Weighted clusters for the spin-1/2 XXZ model in a field on the rhombus-decorated simple cubic lattice, Δ = 2, h = 2

Spins 1/2 sit on the infinite simple cubic lattice with every bond replaced by two paths of two bonds. Its 3D cell has seven sites (A, B1 to B6), and B1(0,1,0) is B1 shifted by (0,1,0) cells. Each cell's twelve bonds are equivalent, with J = 1: A–B1, A–B1(0,1,0), A–B2, A–B2(0,0,−1), A–B3, A–B3(−1,0,0), A–B4, A–B4(0,−1,0), A–B5, A–B5(0,0,1), A–B6, A–B6(1,0,0).
H = Σ J (SˣᵢSˣⱼ + SʸᵢSʸⱼ + Δ SᶻᵢSᶻⱼ) − h Σ Sᶻᵢ counts each bond once, with Δ = 2, h = 2 and ħ = 1. Bound the ground-state energy per site, e.

Bounds are rounded outwards (lower ones down, upper ones up), and the levels in the term-by-term sum down. Gaps and percentages come from the printed numbers.

Let t be the mean of ⟨SˣSˣ + SʸSʸ⟩ over the bonds, z that of ⟨SᶻSᶻ⟩ over the bonds and m(A), m(B) those of ⟨Sᶻ⟩ over each letter's sites. Then e = (12/7)t + (24/7)z − (2/7)m(A) − (12/7)m(B). Let each bond take the field (1/6)|J| from an A site and |J| from a B site. One bond splits by its total Sᶻ, with levels −0.5 ± √(0.5² + (5/12)²), −1/12, 13/12. Term by term, e ≥ −(12/7) × 1.1509 > −1.9730.

Any state bounds e from above. These repeat a unit along the given cell vectors, perhaps with commuting or disjoint gates on top, so that interval arithmetic can evaluate them on the infinite lattice.
optimized unit | repeated by | e ≤
seven unentangled spins | (1,0,0) (0,1,0) (0,0,1) | −1.5714
seven spins with 12 commuting gates exp(−iθSᶻSᶻ), one a bond, in local axes | (1,0,0) (0,1,0) (0,0,1) | −1.6062
one 14-site cluster | (1,0,0) (0,1,0) (0,0,2) | −1.5920
one 14-site cluster joined by two 4-site gates | (1,0,0) (0,1,0) (0,0,2) | −1.6007

For Anderson's cluster bound, spread one cell's total couplings, 12 for t, 24 for z, −2 for m(A) and −12 for m(B), over the matching terms in a cluster, to make an operator W. Averaged over its symmetry copies, ⟨W⟩ = 7e in the ground state, so e ≥ λ/7 for its lowest eigenvalue λ. The weights can be tuned, and other terms added with weights that cancel over equivalent places, since neither changes that average. These are six of 50 clusters tried with tuned weights, each the best trade-off of bound and simplicity in its size range, except V, picked as a weaker contrast:
I, a bond with three of its twelve neighbours: A, B1, A(0,−1,0), B1(0,1,0), B4
II, a bond with four of its twelve neighbours and one further site: A, B1, B4(0,−1,0), A(0,−1,0), B1(0,1,0), B4, A(0,1,0)
III, a bond with seven of its twelve neighbours: A, B1, A(0,−1,0), B1(0,1,0), B4, B5, B6, B5(0,0,1), B6(1,0,0)
IV, a bond with ten of its twelve neighbours: A, B1, B4(0,−1,0), A(0,−1,0), B2, B3, B2(0,0,−1), B3(−1,0,0), B5, B6, B5(0,0,1), B6(1,0,0)
V, an octagon with four of its 36 neighbours: A, B1, A(0,−1,0), B2(0,−1,0), A(0,−1,1), B1(0,0,1), A(0,0,1), B2, B4(0,−1,0), B5(0,0,1), B4(0,−1,1), B5(0,−1,1)
VI, A with its twelve neighbours and one further site: A, B1, B1(0,1,0), B4(0,−1,0), B2, B3, B2(0,0,−1), B3(−1,0,0), B4, B5, B6, B5(0,0,1), B6(1,0,0), A(0,−1,0)

The table has certified lower bounds on e, with the number of free weights in brackets. The gap is from a row's best bound to the best trial state's energy, relative to that energy's magnitude, 1.6062.
cluster | sites | bonds | equal weights | tuned weights | added pair terms | added three-site terms | gap | seconds
I | 5 | 4 | −1.7158 | −1.6675 (9) | −1.6675 (11) | −1.6675 (20) | 3.8% | 0.2
II | 7 | 8 | −1.6692 | −1.6506 (3) | none free | −1.6506 (7) | 2.8% | 0.6
III | 9 | 8 | −1.6600 | −1.6265 (12) | −1.6265 (20) | −1.6265 (55) | 1.3% | 1
IV | 12 | 12 | −1.6391 | −1.6131 (6) | −1.6131 (12) | −1.6131 (50) | 0.43% | 4
V | 12 | 16 | −1.6505 | none free | none free | none free | 2.8% | 0.5
VI | 14 | 14 | −1.6319 | −1.6073 (9) | −1.6073 (25) | not run | 0.068% | 7
On VI, tuned weights close 96% of the gap from −1.6319 and added pair terms none. The 9 sites of III beat the 12 of V by 0.024.

Number the sites of IV from 1 to 12. Each row's terms share its weight evenly.
for | terms | equal weight | mean in a ground state of that W | tuned weight
t | 1–2, 1–3 | 2 | −0.049 | 3.43
t | 1–5, 1–6, 1–7, 1–8, 1–9, 1–10, 1–11, 1–12 | 8 | −0.052 | 7.03
t | 2–4, 3–4 | 2 | −0.196 | 1.54
z | 1–2, 1–3 | 4 | −0.218 | 6.95
z | 1–5, 1–6, 1–7, 1–8, 1–9, 1–10, 1–11, 1–12 | 16 | −0.238 | 11.76
z | 2–4, 3–4 | 4 | −0.228 | 5.29
m(A) | 1 | −1 | −0.472 | 0.67
m(A) | 4 | −1 | −0.416 | −2.67
m(B) | 2, 3 | −2.4 | 0.455 | −15.62
m(B) | 5, 6, 7, 8, 9, 10, 11, 12 | −9.6 | 0.497 | 3.62
Equal weights let t be −0.196 on 2–4 but −0.049 on the equivalent 1–2. Tuning gives these two terms the weights 0.77 and 1.7, and both means become −0.049 in a mixture of the tuned W's lowest states. For total Sᶻ = 3, 4, 5, 6, W's lowest levels are −11.1962, −11.2915, −11.2926, −1.0000, and no other sector goes below the least of them. With these rounded weights, interval Cholesky factorization proves W ≥ −11.2926, so e ≥ −1.6133. The table's −1.6131 comes from a separate certificate, with the weights tuned to seven decimals.

The best lower bound is the table's entry for VI with tuned weights, whose certificate isn't printed. So −1.6073 ≤ e ≤ −1.6062. Diagonalizing 14 sites with periods (1,1,0) (1,0,1) (0,1,1) gives an uncertified −1.6072.

Retuning cluster IV, without added terms, at other values of h gives these bounds, beside its uncertified means:
h | e ≥ | t | z | m(A) | m(B)
0.5 | −1.0785 | −0.05 | −0.24 | −0.47 | 0.49
1 | −1.2567 | −0.05 | −0.24 | −0.48 | 0.50
1.5 | −1.4349 | −0.05 | −0.24 | −0.48 | 0.50
2.5 | −1.7913 | −0.05 | −0.24 | −0.48 | 0.50
3 | −1.9696 | −0.05 | −0.24 | −0.48 | 0.50
4 | −2.3261 | −0.05 | −0.24 | −0.48 | 0.50
Used as a trial state at another h, the original ground state has energy e + (−(1/7)m(A) − (6/7)m(B))(h − 2), which can't be below that row's bound. Since e ≤ −1.6062, h = 4 gives (1/7)m(A) + (6/7)m(B) ≤ (−2.3261 + 1.6062)/(−2) ≤ 0.360 and h = 0.5 gives (1/7)m(A) + (6/7)m(B) ≥ (−1.0785 + 1.6062)/1.5 ≥ 0.351.